Choosing moments to bound the energy of a C₁₀H₁₀ hydrocarbon with one triangle in the Hubbard model

The molecule is C₁₀H₁₀, with the SMILES C=CC(C=C)=CC=C1C=C1. Its 10 carbons, numbered in that order, have one π orbital each, and the 10 bonds are 1–2–3–4–5, 6–7–8–9–10, 3–6 and 8–10. The Hamiltonian is H = −t Σ hᵢⱼ + U Σ nᵢ↑nᵢ↓, where hᵢⱼ = Σσ (c†ᵢσ cⱼσ + h.c.) hops along a bond. Here t = 1 and U = 3, so energies are in units of t.

E₀ is the lowest energy of this finite lattice model with 10 π electrons. Which of 10 families of constraints raise a lower bound on it most cheaply?

Bounds are rounded outwards (lower ones down, upper ones up), and in the table of candidates, shares between 1.5% and 2% are rounded down. Unless stated otherwise, gaps and percentages come from the printed numbers.

The Hückel levels are −2.252, −1.946, −1 (twice), −0.104, 0.683, 1 (twice), 1.569 and 2.050, so 10 free electrons close a shell below a gap of 0.787, at a total of −12.60. With the interaction, the best determinant found, which breaks spin symmetry with |n↑ − n↓| up to 0.77, gives E₀ ≤ −5.5011, and a Lanczos vector of spin 0 over 63,504 determinants gives E₀ ≤ −6.6856. Their difference, 1.1845, serves as the correlation energy.

A ground state makes the matrix ⟨A†B⟩ positive semidefinite for A, B in any list of operators, and has ⟨A†(Σnᵢ − 10)⟩ = 0, so the least ⟨H⟩ under these conditions is a lower bound. The first list has 1, cᵢσ, nᵢ, nᵢ↑nᵢ↓, cᵢ↑cᵢ↓, the spins Sᵢ and their adjoints. Averaging over spin rotations and the four permutations of the atoms that preserve H leaves 186 unknown moments, and the bound is −12.0944. No state has the optimal moments found. They make atom 2 empty, single and double with probabilities p₀ = 0.000, p₁ = 1.000 and p₂ = 0.000, for which Cauchy–Schwarz limits √(⟨h₁₂⟩² + ⟨h₂₃⟩²) to √(8p₁)(√p₀ + √p₂) = 0.00, yet they have √(1.751² + 0.902²) = 1.97.

At atom 3 the equations of motion are
  [c₃↑, H] = −c₂↑ − c₄↑ − c₆↑ + 3n₃↓c₃↑,
  [n₃↓c₃↑, H] = 3n₃↓c₃↑ − (n₃↓c₂↑ − S⁻₃c₂↓ + c†₂↓c₃↑c₃↓) − (n₃↓c₄↑ − S⁻₃c₄↓ + c†₄↓c₃↑c₃↓) − (n₃↓c₆↑ − S⁻₃c₆↓ + c†₆↓c₃↑c₃↓).
They suggest some of these 10 candidates, each taken together with adjoints, spin-rotated images and i ↔ j:
- Hubbard operators: nᵢ↓cᵢ↑ on the 10 atoms
- bond hops: c†ᵢσ cⱼσ′ on the 10 bonds
- spin-dressed electrons: Sᶻᵢcⱼ↑ + S⁻ᵢcⱼ↓ on the 10 bonds
- charge-dressed electrons: nᵢcⱼ↑ on the 10 bonds
- pair-dressed holes: c†ⱼ↓cᵢ↑cᵢ↓ on the 10 bonds
- assisted hops: Σσ (nᵢ,−σ − ½)c†ᵢσ cⱼσ on the 10 bonds
- distant spin dressings: Sᶻᵢcₖ↑ + S⁻ᵢcₖ↓ on the 9 pairs i, k two bonds apart
- distant charge dressings: nᵢcₖ↑ on the 9 pairs i, k two bonds apart
- four-site density matrices: ρ ⪰ 0 on the 11 connected sets of four
- stationarity conditions: ⟨[H, A†B]⟩ = 0, true of any eigenstate, for A and B of the form cᵢ↑ or nᵢ↓cᵢ↑

Each round tries every candidate left. The table gives the share of the remaining gap that it closes, and in brackets the moments that it adds. Of those that close at least 2% and a third of the round's largest share, the best per added moment is kept. A row ends when its family is kept, and too large means over 3500 moments. We stop after six rounds. Figures for sets whose bounds aren't printed use unrounded values.

candidate | round 1 | round 2 | round 3 | round 4 | round 5 | round 6
Hubbard operators | 85% (72)
bond hops | 87% (214) | 33% (201) | 14% (180) | 4% (157) | 1.5% (138) | 0.3% (130)
spin-dressed electrons | 0% (177) | 69% (230)
charge-dressed electrons | 63% (176) | 27% (229) | 15% (344) | 16% (432)
pair-dressed holes | 55% (164) | 15% (227) | 11% (342) | 14% (429) | 45% (544)
assisted hops | 53% (363) | 14% (337) | 1.5% (334) | 1.8% (334) | 0.1% (290) | <0.1% (268)
distant spin dressings | 0% (147) | 20% (194) | 38% (305)
distant charge dressings | 1.8% (146) | 4% (193) | 4% (327) | 4% (388) | 19% (393) | 18% (482)
four-site density matrices | too large | too large | too large | too large | too large | too large
stationarity conditions | 0% (91) | <0.1% (64) | 1% (64) | 1% (64) | 1% (64) | 14% (0)

round | added | moments | largest block | seconds for the kept set | E₀ ≥ | gap/correlation energy
1 | Hubbard operators | 258 | 14 | 0.1 | −7.5188 | 70%
2 | spin-dressed electrons | 488 | 27 | 0.3 | −6.9472 | 22%
3 | distant spin dressings | 793 | 38 | 1 | −6.8474 | 14%
4 | charge-dressed electrons | 1225 | 51 | 2.6 | −6.8219 | 12%
5 | pair-dressed holes | 1769 | 64 | 5.6 | −6.7611 | 6.4%
6 | stationarity conditions | 1769 | 64 | 5.9 | −6.7503 | 5.5%

The spin-dressed electrons work together with the Hubbard operators: they raise the bound by under 0.001 in round 1, but by 0.5716 in round 2. Once the Hubbard operators are in, the gain from bond hops falls from 4.718 to 0.278. Leaving one family out of the final set multiplies its gap by 7.2 (Hubbard operators), 4.6 (spin-dressed electrons), 1.52 (distant spin dressings), 2.0 (charge-dressed electrons), 2.1 (pair-dressed holes) and 1.17 (stationarity conditions).

Here are some uncertified moments of the optima found, beside the symmetry-averaged trial state's. Spin correlations are left out where the energy needn't fix them yet.

moment | round 1 | round 2 | round 6 | trial state
⟨n₁⟩ | 1.001 | 1.016 | 1.012 | 1.013
⟨n₂⟩ | 1.000 | 1.016 | 1.010 | 1.010
⟨n₃⟩ | 1.003 | 1.032 | 1.035 | 1.035
⟨n₆⟩ | 1.002 | 1.018 | 1.016 | 1.021
⟨n₇⟩ | 1.041 | 1.065 | 1.084 | 1.095
⟨n₁↑n₁↓⟩ | 0.082 | 0.102 | 0.106 | 0.110
⟨n₂↑n₂↓⟩ | 0.120 | 0.136 | 0.134 | 0.135
⟨n₃↑n₃↓⟩ | 0.127 | 0.156 | 0.169 | 0.173
⟨n₆↑n₆↓⟩ | 0.107 | 0.133 | 0.141 | 0.149
⟨n₇↑n₇↓⟩ | 0.137 | 0.170 | 0.191 | 0.201
⟨h₁₂⟩ | 1.388 | 1.421 | 1.446 | 1.471
⟨h₂₃⟩ | 0.919 | 0.851 | 0.789 | 0.763
⟨h₃₆⟩ | 1.007 | 1.117 | 1.202 | 1.239
⟨h₆₇⟩ | 1.149 | 1.046 | 0.969 | 0.920
⟨h₇₈⟩ | 1.059 | 1.234 | 1.309 | 1.360
⟨S₁·S₂⟩ | – | −0.490 | −0.490 | −0.497
⟨S₂·S₃⟩ | – | −0.212 | −0.146 | −0.126
⟨S₃·S₆⟩ | – | −0.332 | −0.326 | −0.328
⟨S₆·S₇⟩ | – | −0.272 | −0.207 | −0.172

The mean occupations per one-electron orbital, each rounded on its own, are:

level | round 1 | round 2 | round 6 | trial state
−2.252 | 1.959 | 1.904 | 1.900 | 1.900
−1.946 | 1.937 | 1.906 | 1.901 | 1.896
−1.000 | 1.810 | 1.821 | 1.809 | 1.812
−0.104 | 1.224 | 1.477 | 1.541 | 1.592
0.683 | 0.430 | 0.395 | 0.392 | 0.391
1.000 | 0.316 | 0.218 | 0.197 | 0.173
1.569 | 0.133 | 0.148 | 0.153 | 0.150
2.050 | 0.064 | 0.092 | 0.099 | 0.101

With the multipliers checked in interval arithmetic, the families kept give −6.7503 ≤ E₀ ≤ −6.6856. For other values of U, here is the bracket with the first list and Hubbard operators, and the share of it that one more family closes. Families that would need 1800 moments or more in the original model are left out.

U | 1 | 2 | 4 | 8 | 16
E₀ ≤ | −10.220 | −8.237 | −5.531 | −3.135 | −1.630
E₀ ≥ | −10.359 | −8.710 | −6.581 | −4.254 | −2.381
bond hops | 18% | 29% | 31% | 26% | 23%
spin-dressed electrons | 68% | 68% | 68% | 68% | 70%
charge-dressed electrons | 42% | 32% | 24% | 21% | 17%
pair-dressed holes | 15% | 12% | 14% | 11% | 6%
assisted hops | 1% | 7% | 17% | 21% | 24%
distant spin dressings | 33% | 23% | 18% | 14% | 7%
distant charge dressings | 14% | 6% | 3% | 1% | 0.1%
stationarity conditions | 0.2% | 0.2% | <0.1% | 0% | 0%